Order of two Bloch levels at Γ in an orthorhombic lattice with space group Pca2₁

A particle in the infinite continuum has H = −∇² + V, with

V = −0.6 C₁ + 0.8 C₂ − 0.8 C₃ + 0.5 C₄
C₁ = cos y
C₂ = sin x sin y
C₃ = cos x sin y sin z
C₄ = sin 2x cos z

The coordinates are the phases bᵢ·r of the cell's reciprocal basis, so ∇² = ∂x² + 1.5∂y² + 2∂z², with energies in units of ħ²b₁²/2m. Reciprocal vectors G = (h, j, l) have integer entries, and |G|² = h² + 1.5j² + 2l².

At Bloch vector k = (0, 0, 0), sector A is odd under (x, y, z) → (−x + π, y, z + π) and (x + π, −y, z). Sector B is even under (−x + π, y, z + π), and odd under (−x, −y, z + π). Bound their lowest levels, E_A and E_B, and Δ = E_B − E_A.

Bounds are rounded outwards (lower ones down, upper ones up). Percentages, and bounds on Δ for this V, come from the printed numbers.

Term by term V ≥ −(0.6×1 + 0.8×1 + 0.8×1 + 0.5×1) = −2.7, and subdividing the cell proves V ≥ v = −1.5.

Sector A has symmetrized waves of kinetic energy 1, 2.5, 3, …, of which 13 are needed.

function | kinetic energy t | mean square
f₁ = cos x | 1 | 1/2
f₂ = cos x cos y | 2.5 | 1/4
f₃ = sin x cos z | 3 | 1/4
f₄ = sin y sin z | 3.5 | 1/4
f₅ = sin x cos y cos z | 4.5 | 1/8
f₆ = sin 2x sin y | 5.5 | 1/4
f₇ = cos x cos 2y | 7 | 1/4
f₈ = cos 2x sin y sin z | 7.5 | 1/8
f₉ = sin 2y sin z | 8 | 1/4
f₁₀ = sin 2x sin 2y | 10 | 1/4
f₁₁ = sin 3x cos z | 11 | 1/4
f₁₂ = cos 2x sin 2y sin z | 12 | 1/8
f₁₃ = sin 3x cos y cos z | 12.5 | 1/8

C₁f₁ = f₂
C₂f₁ = (1/2) f₆
C₃f₁ = (1/2) f₄ + (1/2) f₈
C₄f₁ = (1/2) f₃ + (1/2) f₁₁
Vf₁ = −0.6 f₂ + 0.25 f₃ − 0.4 f₄ + 0.4 f₆ − 0.4 f₈ + 0.25 f₁₁
C₁f₂ = (1/2) f₁ + (1/2) f₇
C₂f₂ = (1/4) f₁₀
C₃f₂ = (1/4) f₉ + (1/4) f₁₂
C₄f₂ = (1/2) f₅ + (1/2) f₁₃
Vf₂ = −0.3 f₁ + 0.25 f₅ − 0.3 f₇ − 0.2 f₉ + 0.2 f₁₀ − 0.2 f₁₂ + 0.25 f₁₃

So f₁ has energy θ = 1, and squared couplings (after normalization) w₂ = 0.6²/2 = 0.18, w₃ = 0.25²/2 = 0.03125, w₄ = 0.4²/2 = 0.08, w₆ = 0.4²/2 = 0.08, w₈ = 0.4²/4 = 0.04 and w₁₁ = 0.25²/2 = 0.03125. Orthogonal to f₁ and f₂, H ≥ t + v ≥ 3 − 1.5 = 1.5. So E = 0.752 is a lower bound if the Schur complement of H − E on f₁ and f₂ is nonnegative. Each other function lowers that by at most the product of its couplings over t + v − E, which leaves 1/2 × [[a, b], [b, c]], with
a = 0.248 − 0.03125/0.748 − 0.08/1.248 − 0.08/3.248 − 0.04/5.248 − 0.03125/8.748 ≥ 0.1062
c = 0.874 − 0.015625/2.248 − 0.045/4.748 − 0.02/5.748 − 0.02/7.748 − 0.01/9.748 − 0.015625/10.248 ≥ 0.8489
b = −0.3
As a > 0 and ac ≥ b², E_A ≥ 0.752. From above, f₁ + u f₂ has energy (1 − 0.6 u + 1.25 u²)/(1 + 0.5 u²), and u = 0.37 gives E_A ≤ 0.889.

Sector B starts at t = 1, 1.5, 2.5, …, of which twelve are needed.

function | t | mean square
g₁ = sin x | 1 | 1/2
g₂ = sin y | 1.5 | 1/2
g₃ = sin x cos y | 2.5 | 1/4
g₄ = cos x cos z | 3 | 1/4
g₅ = cos x sin z | 3 | 1/4
g₆ = cos 2x sin y | 5.5 | 1/4
g₇ = sin 2y | 6 | 1/2
g₈ = sin x cos 2y | 7 | 1/4
g₉ = sin 2x sin y cos z | 7.5 | 1/8
g₁₀ = sin 2x sin y sin z | 7.5 | 1/8
g₁₁ = cos x cos 2y sin z | 9 | 1/8
g₁₂ = cos 3x cos z | 11 | 1/4

C₁g₁ = g₃
C₂g₁ = (1/2) g₂ − (1/2) g₆
C₃g₁ = (1/2) g₁₀
C₄g₁ = (1/2) g₄ − (1/2) g₁₂
Vg₁ = 0.4 g₂ − 0.6 g₃ + 0.25 g₄ − 0.4 g₆ − 0.4 g₁₀ − 0.25 g₁₂
C₁g₂ = (1/2) g₇
C₂g₂ = (1/2) g₁ − (1/2) g₈
C₃g₂ = (1/2) g₅ − (1/2) g₁₁
C₄g₂ = g₉
Vg₂ = 0.4 g₁ − 0.4 g₅ − 0.3 g₇ − 0.4 g₈ + 0.5 g₉ + 0.4 g₁₁

Here θ = 1, and w₂ = 0.4² = 0.16, w₃ = 0.6²/2 = 0.18, w₄ = 0.25²/2 = 0.03125, w₆ = 0.4²/2 = 0.08, w₁₀ = 0.4²/4 = 0.04 and w₁₂ = 0.25²/2 = 0.03125. Keeping g₁ and g₂, with E = 0.44 below 2.5 − 1.5:
a = 0.56 − 0.18/0.56 − 0.03125/1.06 − 0.08/3.56 − 0.04/5.56 − 0.03125/9.06 ≥ 0.175
c = 1.06 − 0.08/1.06 − 0.09/4.06 − 0.08/5.06 − 0.0625/5.56 − 0.04/7.06 ≥ 0.929
b = 0.4
As a > 0 and ac ≥ b², E_B ≥ 0.44. From above, g₁ + u g₂ has energy (1 + 0.8 u + 1.5 u²)/(1 + u²), and u = −0.55 gives E_B ≤ 0.78.

So far −0.449 ≤ Δ ≤ 0.028, which leaves the order open. Now let P project on a sector's n functions of least kinetic energy, listed above or not. Ritz's upper bound ignores the rest. Schur's lower bound keeps the couplings to them, but lowers V to −1.5 among them. Aronszajn's lowers W = V + 1.5 ≥ 0 to WP(PWP)⁻¹PW, and also bounds the second level, which Temple's inequality needs.

sector | n | Ritz (upper) | Schur | Aronszajn | Temple | (upper − best lower)/splitting | time
A | 1 | 1.00 | 0.51 | 0.58 | −0.43 | 253% | 5 ms
A | 4 | 0.875 | 0.769 | 0.783 | 0.654 | 56% | 5 ms
A | 9 | 0.827 | 0.813 | 0.814 | 0.777 | 7.8% | 6 ms
A | 20 | 0.8198 | 0.8158 | 0.8159 | 0.7998 | 2.4% | 7 ms
A | 45 | 0.816383 | 0.816362 | 0.816362 | 0.816171 | 0.013% | 12 ms
A | 102 | 0.81636387 | 0.81636368 | 0.81636368 | 0.81636054 | 0.00011% | 31 ms
B | 1 | 1.00 | −0.17 | −0.05 | no bound | 634% | 5 ms
B | 3 | 0.701 | 0.613 | 0.621 | 0.350 | 48% | 5 ms
B | 7 | 0.682 | 0.640 | 0.642 | 0.472 | 24% | 6 ms
B | 17 | 0.6539 | 0.6501 | 0.6502 | 0.6184 | 2.2% | 7 ms
B | 38 | 0.650666 | 0.650622 | 0.650623 | 0.649924 | 0.026% | 10 ms
B | 88 | 0.65062635 | 0.65062615 | 0.65062615 | 0.65062021 | 0.00012% | 28 ms

Hence −0.16573772 ≤ Δ ≤ −0.16573733, and B is lower. Among all the levels at this k (uncertified), E_A is band 3 and E_B is band 2.

First-order perturbation theory gives Δ = 0, missing the splitting. Second order gives 1 − 0.18/1.5 − 0.03125/2 − 0.08/2.5 − 0.08/4.5 − 0.04/6.5 − 0.03125/10 ≈ 0.8053 for A, which is provably too low, by about 6.7% of |Δ|. For B it gives 1 − 0.16/0.5 − 0.18/1.5 − 0.03125/2 − 0.08/4.5 − 0.04/6.5 − 0.03125/10 ≈ 0.5173, which is provably too low, by about 80% of |Δ|.

With λV in place of V, the two unrounded second-order sums predict Δ ≈ −0.288 λ².

λ | predicted | certified Δ
−1 | −0.288 | [−0.166, −0.165]
0.25 | −0.0180 | [−0.0171, −0.0170]
0.5 | −0.0720 | [−0.0592, −0.0591]
1 | −0.288 | [−0.166, −0.165]
2 | −1.15 | [−0.345, −0.344]
4 | −4.61 | [−0.519, −0.518]